An expectation value from energy bounds for a three-term power-law potential in three dimensions

(a) A particle in three dimensions has H = −∇² + V with V = r²/4 + r/2 − 1/r (ħ²/2m = 1). E₀ is its lowest energy with angular momentum ℓ = 2. Enclose ⟨r²⟩₀, the average in the eigenstate of energy E₀.
(b) As in (a), with V = r²/4 + r/2 − 4/r.
(c) As in (a), with V = r²/4 + r/2 − 6/r.

Bounds are rounded outwards (lower ones down, upper ones up). Gaps and percentages come from the rounded numbers as printed.

(a) Writing ψ = r²Yf(r), with Y a spherical harmonic, makes f a radial function in 7 dimensions, with ∇²f = f″ + 6f′/r and weight r⁶.

If H + λO ≥ e, then E₀ + λ⟨O⟩₀ ≥ e. With an upper bound on E₀, each sign of λ bounds ⟨O⟩₀ from one side. Here O = r². The state f = e^(−a²r²/2) has ⟨rⁿ⁺²⟩/⟨rⁿ⟩ = (n + 7)/(2a²) and ⟨r⟩ = 16/(5√π·a), and kinetic energy 7a²/2. So ⟨H⟩ = 7a²/2 + 7/(8a²) + 8/(5√π·a) − 16a/(15√π), which has a minimum near a = 0.793, and a = 4/5 gives E₀ ≤ 56/25 + 175/128 + 2/√π − 64/(75√π) < 4.2542. That decimal is used below.

For real W(r), integrating ‖f′ + Wf‖² by parts gives H = A†A + U, with A = d/dr + W and U = V + div W − W², where div W = W′ + 6W/r (it is enough to treat f that vanish near r = 0). As A†A ≥ 0, H ≥ inf U, and a number lies under U if the difference can be written with no negative term.

With λ = 1/8, V becomes 3r²/8 + r/2 − 1/r. For W = 61r/100 + 7/25,
  div W = 427/100 + 42/(25r) and W² = 3721r²/10000 + 427r/1250 + 49/625
  U = 29r²/10000 + 99r/625 + 10479/2500 + 17/(25r)
  r(U − 243/50) = 29r³/10000 + 99r²/625 − 1671r/2500 + 17/25 = (r − 2)²(29r/10000 + 17/100) ≥ 0
so H + (1/8)O ≥ 243/50 = 4.86. Hence ⟨O⟩₀ ≥ (243/50 − 4.2542)/(1/8) = 3029/625 > 4.84.

With λ = −1/8, V becomes r²/8 + r/2 − 1/r. For W = 7r/20 + 2/5,
  div W = 49/20 + 12/(5r) and W² = 49r²/400 + 7r/25 + 4/25
  U = r²/400 + 11r/50 + 229/100 + 7/(5r)
  r(U − 683/200) = r³/400 + 11r²/50 − 9r/8 + 7/5 = (r − 5/2)²(r/400 + 499/3200) + (49/640)(r − 33/14)² ≥ 0
so H − (1/8)O ≥ 683/200 > 3.41. Hence ⟨O⟩₀ ≤ (683/200 − 4.2542)/(−1/8) = 4196/625 < 6.72.

So 4.84 ≤ ⟨r²⟩₀ ≤ 6.72, a gap of 61% of the observable's standard deviation (3.10). Numerically (uncertified) ⟨r²⟩₀ ≈ 5.573. On the same scale the lower bound misses it by 24%, and the upper by 37%.

(b) The state f = e^(−a²r²/2) has ⟨rⁿ⁺²⟩/⟨rⁿ⟩ = (n + 7)/(2a²) and ⟨r⟩ = 16/(5√π·a), and kinetic energy 7a²/2. So ⟨H⟩ = 7a²/2 + 7/(8a²) + 8/(5√π·a) − 64a/(15√π), which has a minimum near a = 0.879, and a = 7/8 gives E₀ ≤ 343/128 + 8/7 + 64/(35√π) − 56/(15√π) < 2.748. That decimal is used below.

With λ = 1/6, V becomes 5r²/12 + r/2 − 4/r. For W = 7r/12 + 2/3,
  div W = 49/12 + 4/r and W² = 49r²/144 + 7r/9 + 4/9
  U = 11r²/144 − 5r/18 + 131/36
  U − 149/44 = 11r²/144 − 5r/18 + 25/99 = (11/144)(r − 20/11)² ≥ 0
so H + (1/6)O ≥ 149/44 > 3.38. Hence ⟨O⟩₀ ≥ (149/44 − 2.748)/(1/6) = 10533/2750 > 3.83.

With λ = −1/16, V becomes 3r²/16 + r/2 − 4/r. For W = 5r/12 + 2/3,
  div W = 35/12 + 4/r and W² = 25r²/144 + 5r/9 + 4/9
  U = r²/72 − r/18 + 89/36
  U − 29/12 = r²/72 − r/18 + 1/18 = (1/72)(r − 2)² ≥ 0
so H − (1/16)O ≥ 29/12 > 2.41. Hence ⟨O⟩₀ ≤ (29/12 − 2.748)/(−1/16) = 1988/375 < 5.31.

So 3.83 ≤ ⟨r²⟩₀ ≤ 5.31, a gap of 55% of the observable's standard deviation (2.70). Numerically (uncertified) ⟨r²⟩₀ ≈ 4.544. On the same scale the lower bound misses it by 26%, and the upper by 28%.

(c) The state f = e^(−a²r²/2) has ⟨rⁿ⁺²⟩/⟨rⁿ⟩ = (n + 7)/(2a²) and ⟨r⟩ = 16/(5√π·a), and kinetic energy 7a²/2. So ⟨H⟩ = 7a²/2 + 7/(8a²) + 8/(5√π·a) − 32a/(5√π), which has a minimum near a = 0.950, and a = 1 gives E₀ ≤ 7/2 + 7/8 + 8/(5√π) − 32/(5√π) = 35/8 − 24/(5√π) < 1.667. That decimal is used below.

With λ = 1/4, V becomes r²/2 + r/2 − 6/r. For W = 9r/16 + 1,
  div W = 63/16 + 6/r and W² = 81r²/256 + 9r/8 + 1
  U = 47r²/256 − 5r/8 + 47/16
  U − 1809/752 = 47r²/256 − 5r/8 + 25/47 = (47/256)(r − 80/47)² ≥ 0
so H + (1/4)O ≥ 1809/752 > 2.40. Hence ⟨O⟩₀ ≥ (1809/752 − 1.667)/(1/4) = 69427/23500 > 2.95.

With λ = −1/10, V becomes 3r²/20 + r/2 − 6/r. For W = r/3 + 1,
  div W = 7/3 + 6/r and W² = r²/9 + 2r/3 + 1
  U = 7r²/180 − r/6 + 4/3
  U − 97/84 = 7r²/180 − r/6 + 5/28 = (7/180)(r − 15/7)² ≥ 0
so H − (1/10)O ≥ 97/84 > 1.15. Hence ⟨O⟩₀ ≤ (97/84 − 1.667)/(−1/10) = 10757/2100 < 5.13.

So 2.95 ≤ ⟨r²⟩₀ ≤ 5.13, a gap of 90% of the observable's standard deviation (2.42). Numerically (uncertified) ⟨r²⟩₀ ≈ 3.898. On the same scale the lower bound misses it by 39%, and the upper by 51%.